Weighted clusters for the SU(3) Heisenberg model on the octahedral lattice

SU(3) spins, each with three colours, sit on the infinite octahedral lattice (corner-sharing octahedra, as the anions of a cubic perovskite). Its 3D cell has three sites (A1 to A3), and A2(−1,0,0) is A2 shifted by (−1,0,0) cells. Each cell's twelve bonds are equivalent, with J = 1: A1–A2, A1–A2(−1,0,0), A1–A2(0,0,1), A1–A2(−1,0,1), A1–A3, A1–A3(−1,0,0), A1–A3(0,1,0), A1–A3(−1,1,0), A2–A3, A2–A3(0,1,0), A2–A3(0,0,−1), A2–A3(0,1,−1).
H = Σ J Pᵢⱼ counts each bond once. Pᵢⱼ swaps two sites' colours. Bound the ground-state energy per site, e.

Bounds are rounded outwards (lower ones down, upper ones up), and a tiny safety margin can shift even round values. Gaps and percentages come from the printed numbers.

Let p be the mean of ⟨P⟩ over the bonds. Then e = 4p. The contents of Young diagrams with at most three rows show 8p ≥ −2 on an eight-arm star. Multiplying by 0.5 gives e ≥ −1.0000.

Any state bounds e from above. These repeat a unit along the given cell vectors, perhaps with commuting or disjoint gates on top, so that interval arithmetic can evaluate them on the infinite lattice.
optimized unit | repeated by | e ≤
three unentangled spins | (1,0,0) (0,1,0) (0,0,1) | 10⁻⁶
one 6-site cluster | (1,1,0) (1,0,1) (0,1,1) | −0.3694
two 6-site clusters joined by four 3-site gates | (1,1,−2) (1,0,1) (0,1,1) | −0.4935

For Anderson's cluster bound, spread one cell's total coupling, 12 for p, over the matching terms in a cluster, to make an operator W. Averaged over its symmetry copies, ⟨W⟩ = 3e in the ground state, so e ≥ λ/3 for its lowest eigenvalue λ. The weights can be tuned, and other terms added with weights that cancel over equivalent places, since neither changes that average. These are five of 36 clusters tried with tuned weights, each the best trade-off of bound and simplicity in its size range, except IV, picked as a weaker contrast:
I, a square: A1, A2, A1(1,0,0), A2(0,0,1)
II, a triangle with four of its 15 neighbours: A1, A2, A3, A1(1,0,0), A3(0,1,0), A1(0,0,−1), A3(0,0,−1)
III, A1 with its eight neighbours: A1, A2, A3, A2(−1,0,0), A2(0,0,1), A3(−1,0,0), A3(0,1,0), A2(−1,0,1), A3(−1,1,0)
IV, a square with four of its 16 neighbours and one further site: A1, A2, A1(0,0,−1), A2(−1,0,0), A1(−1,0,0), A1(−1,0,−1), A2(−2,0,0), A2(−1,0,1), A2(−1,0,−1)
V, A1 with its eight neighbours and two further sites: A1, A2, A3, A2(−1,0,0), A2(0,0,1), A3(−1,0,0), A3(0,1,0), A2(−1,0,1), A3(−1,1,0), A1(1,0,0), A1(−1,0,0)

The table has certified lower bounds on e, with the number of free weights in brackets. The gap is from a row's best bound to the best trial state's energy, relative to 1.8268, that state's depth below the infinite-temperature energy 4/3.
cluster | sites | bonds | equal weights | tuned weights | added pair terms | added three-site terms | gap | seconds
I | 4 | 4 | −2.0001 | none free | none free | none free | 82% | <0.1
II | 7 | 11 | −1.8182 | −1.3334 (6) | −1.3334 (7) | −1.3334 (17) | 46% | 0.6
III | 9 | 16 | −1.5001 | −1.0001 (1) | none free | −1.0001 (2) | 28% | 0.5
IV | 9 | 12 | −1.9907 | −1.8296 (2) | −1.8216 (6) | −1.7705 (16) | 70% | 2
V | 11 | 24 | −1.6024 | −1.0001 (2) | −1.0001 (3) | not run | 28% | 6
On III, tuned weights close 50% of the gap from −1.5001, added pair terms none and added three-site terms none. The 7 sites of II beat the 9 of IV by 0.4371.

Number the sites of III from 1 to 9. Each row's terms share its weight evenly.
for | terms | equal weight | mean in a ground state of that W | tuned weight
p | 1–2, 1–3, 1–4, 1–5, 1–6, 1–7, 1–8, 1–9 | 6 | −0.250 | 12
p | 2–3, 2–7, 3–5, 4–6, 4–9, 5–7, 6–8, 8–9 | 6 | −0.500 | 0
Equal weights let p be −0.500 on 2–3 but −0.250 on the equivalent 1–2. Tuning gives these two terms the weights 0 and 1.5, and both means become −0.250 in a mixture of the tuned W's lowest states. For the Young diagrams [4,4,1], [5,3,1], [6,2,1], [7,1,1], [4,3,2], W's lowest levels are −3.0000, −3.0000, −3.0000, −3.0000, −1.5000, and no other sector goes below the least of them. With these rounded weights, interval Cholesky factorization proves W ≥ −3.0001, so e ≥ −1.0001.

No cluster here improves on the −1.0000 worked out above. So −1.0000 ≤ e ≤ −0.4935, which is 0.4935 to 1.0000 below the unentangled state's 0.